Slowest relaxation of a stirred mixture of 3 species

N particles react by
2A ⇌ A + C, k = 1 forward, 2 back
2A ⇌ B + C, k = 1 forward, 4 back
A + B ⇌ 2B, k = 1 forward, 2 back
2B ⇌ B + C, k = 1 forward, 1 back
B + C ⇌ 2C, k = 2 forward, 2 back
at rates k·nn′/N, or k·n(n − 1)/N for like reactants. Bound the master equation's least nonzero decay rate Δ, over all compositions, as N → ∞.

All bounds are rounded outwards (lower ones down, upper ones up). The percentage width comes from the printed bounds.

Write dp/dt = −Hp/N. Detailed balance holds at A:B:C = 2:1:1, so H is similar to a sum of positive terms hᵢⱼ, one for each pair of particles. Two particles: H = [[4,0,−2,0,−4,0], [0,1,0,−4,0,0], [−2,0,2,0,0,0], [0,−1,0,6,−1,0], [−2,0,0,−2,7,−4], [0,0,0,0,−2,4]] on AA,AB,AC,BB,BC,CC. So a pair term has norm at most 10.214.

Upper bounds. The fractions obey a′ = −3a² − ab + 2ac + 2b² + 8bc, b′ = a² + ab − 3b² − 5bc + 2c², c′ = 2a² − 2ac + b² − 3bc − 2c². Near an equilibrium, linear observables are eigenfunctions up to an error of order 1/√N, so each nonzero eigenvalue x of the linearized dynamics is at least Δ. Its matrix is minus the Jacobian. For example, by composition A:B:C,
2:1:1 has [[11,−10,−12], [−5,9,1], [−6,1,11]]/4, x(4x² − 31x + 49) = 0, so Δ ≤ (31 − √177)/8 ≤ 2.212.

Lower bounds. H² sums products of pair terms that coincide (≥ 0), share one particle (T) or are disjoint (R ≥ 0). If T + tR ≥ κH for n particles and some fixed t, averaging over the n-subsets of N particles gives T + tR(n − 3)/(N − 3) ≥ κH(N − 2)/(n − 2). For large N the left side is at most H², so Δ ≥ κ/(n − 2). For n = 3, κ is the least generalized eigenvalue away from the zero mode. On the class of connected states on which H acts:
AAA,AAB,AAC,ABB,ABC,ACC,BBB,BBC,BCC,CCC: H = [[12,0,−4,0,−4,0,0,0,0,0], [0,6,0,−4,−2,0,0,−8,0,0], [−6,0,8,0,0,−4,0,0,−8,0], [0,−2,0,8,−1,0,−12,0,0,0], [−6,−2,0,−2,10,−4,0,−4,0,0], [0,0,−2,0,−2,8,0,0,0,0], [0,0,0,−2,0,0,18,−2,0,0], [0,−2,0,0,−1,0,−6,20,−6,0], [0,0,−2,0,0,0,0,−6,18,−12], [0,0,0,0,0,0,0,0,−4,12]], T = [[108,8,−56,0,−44,16,0,16,32,0], [12,26,0,−24,−12,8,72,−112,32,0], [−84,0,68,0,24,−40,0,40,−120,48], [0,−12,0,46,−1,0,−228,36,0,0], [−66,−12,24,−2,62,−28,48,−92,16,0], [12,4,−20,0,−14,40,0,8,0,0], [0,6,0,−38,4,0,234,−50,8,0], [6,−28,10,18,−23,4,−150,292,−158,60], [12,8,−30,0,4,0,24,−158,266,−228], [0,0,4,0,0,0,0,20,−76,120]], κ = −1.846
That proves nothing.

Lower bounds on Δ as n grows. Knabe's version uses only the n-particle gap ε and the pair term's norm, and the other columns are κ/(n − 2):
n | largest matrix | gap ε of H ≥ | Knabe (ε − 10.214)/(n − 2) | t = 0 | t = 1 | t = 100 | seconds
3 | 10 | 2.785 | none | fails (≈ −1.8) | fails (≈ −1.8) | fails (≈ −1.8) | 0.01
4 | 15 | 5.198 | none | fails (≈ −0.31) | 0.140 | 2.06 | 0.02
5 | 21 | 7.505 | none | 0.313 | 0.839 | 2.170 | 0.02
7 | 36 | 12.01 | 0.3592 | 0.900 | 1.39 | 2.193 | 0.02
10 | 66 | 18.71 | 1.062 | 1.29 | 1.70 | 2.2021 | 0.03
15 | 136 | 29.8 | 1.50 | 1.59 | 1.90 | 2.2063 | 0.09
25 | 351 | 51.95 | 1.81 | 1.82 | 2.03 | 2.2089 | 0.7

So 2.2089 ≤ Δ ≤ 2.212, a width of 0.14% of the upper bound. A worst state (uncertified) at n = 25, t = 100 has mean composition 48:26:26%, against 50:25:25% for the best equilibrium above.